Three charged spinless bosons on a sphere around a monopole

Three charged spinless bosons move on a continuous sphere of radius R = 0.5 bohr, pierced evenly by four flux quanta (all Landau levels, no Zeeman term). In units of R and ħ²/mR², and with kinetic momenta π, H = Σ½πᵢ² + ΣV over three pairs, with V = 0.5/r along the chord r. E is the lowest level with L = 6.

Bounds are rounded outwards (lower ones down, upper ones up). Gaps come from the printed numbers.

Shells l = 2, 3, 4, 5, … have energies 1, 4, 8, 13, … This symmetry first occurs in the configuration (2)³, and has 1, 1, 2, 2, 1, 4, 2, … multiplets at kinetic energies 3, 6, 9, 10, 12, 13, 15, … So r ≤ 2 gives E ≥ 3 + 3 × 0.25 = 3.75.

In Legendre polynomials 1/r = ΣPₖ and r = 4/3 − (4/5)P₁ − (4/21)P₂ − (4/45)P₃ − (4/77)P₄ − … By exchange symmetry and angular momentum J, that state and the first of some other symmetries have these numbers of pairs.
pair | J | ⟨1/r⟩ = ⟨P₀⟩ + ⟨P₁⟩ + … | ⟨r⟩ | L = 6 | L = 4 | L = 3 | L = 2
(2)², symmetric | 0 | 1 − 2/3 + 2/7 − 1/14 + 1/126 = 5/9 | 20/11 | 0 | 0 | 0 | 7/5
(2)², symmetric | 2 | 1 − 1/3 − 3/49 + 2/49 + 1/441 = 286/441 | 2600/1617 | 0 | 11/7 | 15/7 | 4/7
(2)², symmetric | 4 | 1 + 4/9 + 4/49 + 1/196 + 1/15876 ≈ 1.5312 | 0.96177 | 3 | 10/7 | 6/7 | 36/35
For L = 6, first order is 3 + 0.5 × (4.5936), so E ≤ 5.297. Bazley's V ≥ Π(ΠV⁻¹Π)⁻¹Π, with Π projecting on this configuration, puts 1/⟨r⟩ for ⟨1/r⟩, giving 3 + 0.5 × (3.1192) ≈ 4.560. The untouched levels start at 6, so E ≥ 4.559.

Projecting V + c on all products under a kinetic cut leaves the others above cut − 3c. For example 1/(V + 16.6) ≈ 0.0585 − 0.00155P₁ − 0.00144P₂ − 0.00134P₃ − … Against Rayleigh–Ritz there, relative to the Coulomb shift 2.06:
cut | multiplets | c | lower | upper | gap | time
9 | 2 | 1.3 | 4.873 | 5.113 | 12% | 5 ms
12 | 6 | 2.3 | 4.935 | 5.092 | 7.6% | 10 ms
16 | 13 | 3.6 | 4.968 | 5.080 | 5.4% | 10 ms
21 | 27 | 5.3 | 4.988 | 5.074 | 4.2% | 20 ms
28 | 59 | 7.6 | 5.005 | 5.068 | 3.1% | 50 ms
39 | 124 | 11.3 | 5.017 | 5.066 | 2.4% | 0.16 s
55 | 260 | 16.6 | 5.028 | 5.062 | 1.7% | 1.6 s
At the last cut c = 0 would give 4.965. Altogether 5.028 ≤ E ≤ 5.062. In the trial state's main configurations, the projected (and trial) state has weight 0.951 (0.946) in (2)³, 0.045 (0.049) in (2)²(3) and 0.002 (0.002) in (2)(3)², and its pairs average P₁ ≈ 0.315 (0.310), P₂ ≈ −0.015 (−0.019) and P₃ ≈ −0.024 (−0.026).

The same method encloses those other symmetries' lowest levels.
symmetry | first in | first order | lowest level | against E
L = 4 | (2)³ | 3 + 0.5 × (1.0191 + 2.1874) ≈ 4.603 | [4.501, 4.528] | 0.500 to 0.561 below
L = 3 | (2)³ | 3 + 0.5 × (1.3897 + 1.3125) ≈ 4.351 | [4.277, 4.292] | 0.736 to 0.785 below
L = 2 | (2)³ | 3 + 0.5 × (0.7778 + 0.3706 + 1.5749) ≈ 4.362 | [4.282, 4.301] | 0.727 to 0.780 below